Magnetization steps of spins 1 on a ring of 5 diamonds

All 15 sites have spin s = 1. H = Σ J Sᵢ·Sⱼ over 25 bonds:
J = 2 on 2–3, 5–6, 8–9, 11–12, 14–15
J = 1 on 1–2, 1–3, 1–14, 1–15, 2–4, 3–4, 4–5, 4–6, 5–7, 6–7, 7–8, 7–9, 8–10, 9–10, 10–11, 10–12, 11–13, 12–13, 13–14, 13–15
Bound the lowest energy E(S) of each total spin. With M the total Sᶻ, which M are provably the ground state's in H − hM?

Bounds on E(S) are rounded outwards (lower ones down, upper ones up). Gaps, steps and percentages come from the printed numbers.

The polarized state has E(15) = 20×1 + 5×2 = 30. A magnon Σ uᵢS⁻ᵢ lowers this by ε if εuᵢ = Σⱼ J sⱼ(uᵢ − uⱼ). Here Σⱼ J sⱼ is 4 on every site, which leads to ε(ε − 6)⁶(ε⁴ − 12ε³ + 46ε² − 60ε + 20)² = 0. The largest ε is 6 (6-fold). With each spin split into 2s spins 1/2, magnons are bosons whose hard cores and SᶻSᶻ repulsion (J > 0) only raise the energy, so E(15 − k) ≥ 30 − 6k, and ε is the saturation field. A mode with this ε has u = 1 on {2} and −1 on {3}, and 0 elsewhere. Others live on {5,6}, {8,9}, {11,12} and {14,15}. No bond joins these sets, so the bound is attained for k ≤ 5, and M jumps by at least 5 at h = 6.

For S = 5, split H − 2M into solvable pieces and their symmetry images, whose minima add up to a lower bound. S(A) sums the spins on the sites A. M′ is a piece's own M:
  0.5 S(1,2,3)² − M′ is least at spin 0: 0.5×0 − 1×0 = 0 [10 images]
Bonds in several pieces get their full J: 2×1 = 2 on 2–3 (and bonds equivalent by symmetry). The pieces' fields total 2×1 = 2 on every site. Subtract the squares' s(s+1) terms, 30. The sum is −30, so at M = S, E(S) ≥ −30 + 2S.

A moment bound minimizes ⟨H⟩ requiring only ⟨O†O⟩ ≥ 0 for spin polynomials O of a given degree (at degree 3, scalars and vectors on connected sites), and that S² acts as S(S+1) in the moments used. From degree 2 it also uses two facts about a sector's lowest state: ⟨[H, Sᵢ·Sⱼ×Sₖ]⟩ = 0, and ⟨[O, [H, O]]⟩ ≥ 0 for O = Σ c Sᵢ·Sⱼ. At S = 5 the sizes are 8 (<0.1 s), 184 (0.3 s) and 449 (0.6 s) moments. Certified bounds on E(S), with the pieces retuned for each S:
S | multiplets | magnons ≥ | pieces ≥ | degree 1 ≥ | degree 2 ≥ | degree 3 ≥ | trial ≤
14 | 14 | 24.000 | 24.000 | 11.999 | 23.199 | 23.829 | 24.000
13 | 105 | 18.000 | 18.000 | 6.399 | 16.799 | 17.723 | 18.000
12 | 545 | 12.000 | 12.000 | 1.199 | 10.799 | 11.716 | 12.000
11 | 2170 | 6.000 | 6.000 | −3.601 | 5.199 | 5.815 | 6.000
10 | 6993 | 0.000 | 0.000 | −8.001 | −0.001 | −0.001 | 0.000
9 | 18,837 | −6.000 | −4.000 | −12.001 | −4.801 | −4.185 | −3.999
8 | 43,290 | −12.000 | −8.000 | −15.601 | −9.201 | −8.232 | −7.999
7 | 85,995 | −18.000 | −12.000 | −18.801 | −13.201 | −12.178 | −11.999
6 | 148,785 | −24.000 | −16.000 | −21.601 | −16.800 | −16.076 | −15.999
5 | 224,796 | −30.000 | −20.000 | −24.001 | −20.001 | −20.001 | −19.999
4 | 295,659 | −36.000 | −22.000 | −26.001 | −21.803 | −21.065 | −20.999
3 | 334,425 | −42.000 | −24.000 | −27.601 | −23.134 | −22.116 | −21.999
2 | 315,420 | −48.000 | −26.000 | −28.801 | −23.989 | −23.074 | −22.830
1 | 227,475 | −54.000 | −28.000 | −29.601 | −24.375 | −23.798 | −23.569
0 | 83,097 | −60.000 | −30.000 | −30.001 | −24.311 | −24.138 | −24.094

Relative to the spectrum's width, about 30 + 24.094 = 54.094, the worst gaps to the trial energies are 66% for magnons (at S = 0), 11% for pieces (at S = 0), 22% for degree 1 (at S = 14), 2.2% for degree 2 (at S = 7) and 0.53% for degree 3 (at S = 12).

M = S is lowest wherever its trial energy − hS is below the lower bound − hS′ of every other spin S′. That proves these steps below saturation:
  M = 0 between h = 0 and −23.798 + 24.094 = 0.296
  M = 5 between h = −19.999 + 21.065 = 1.066 and −16 + 19.999 = 3.999
  M = 10 between h = 0 + 4 = 4 and 6 + 0 = 6
The widest of these, at 1/3 of the full M, spans 49% of the saturation field. The table leaves M = 1, 2, 3, 4, 6, 7, 8 and 9 undecided.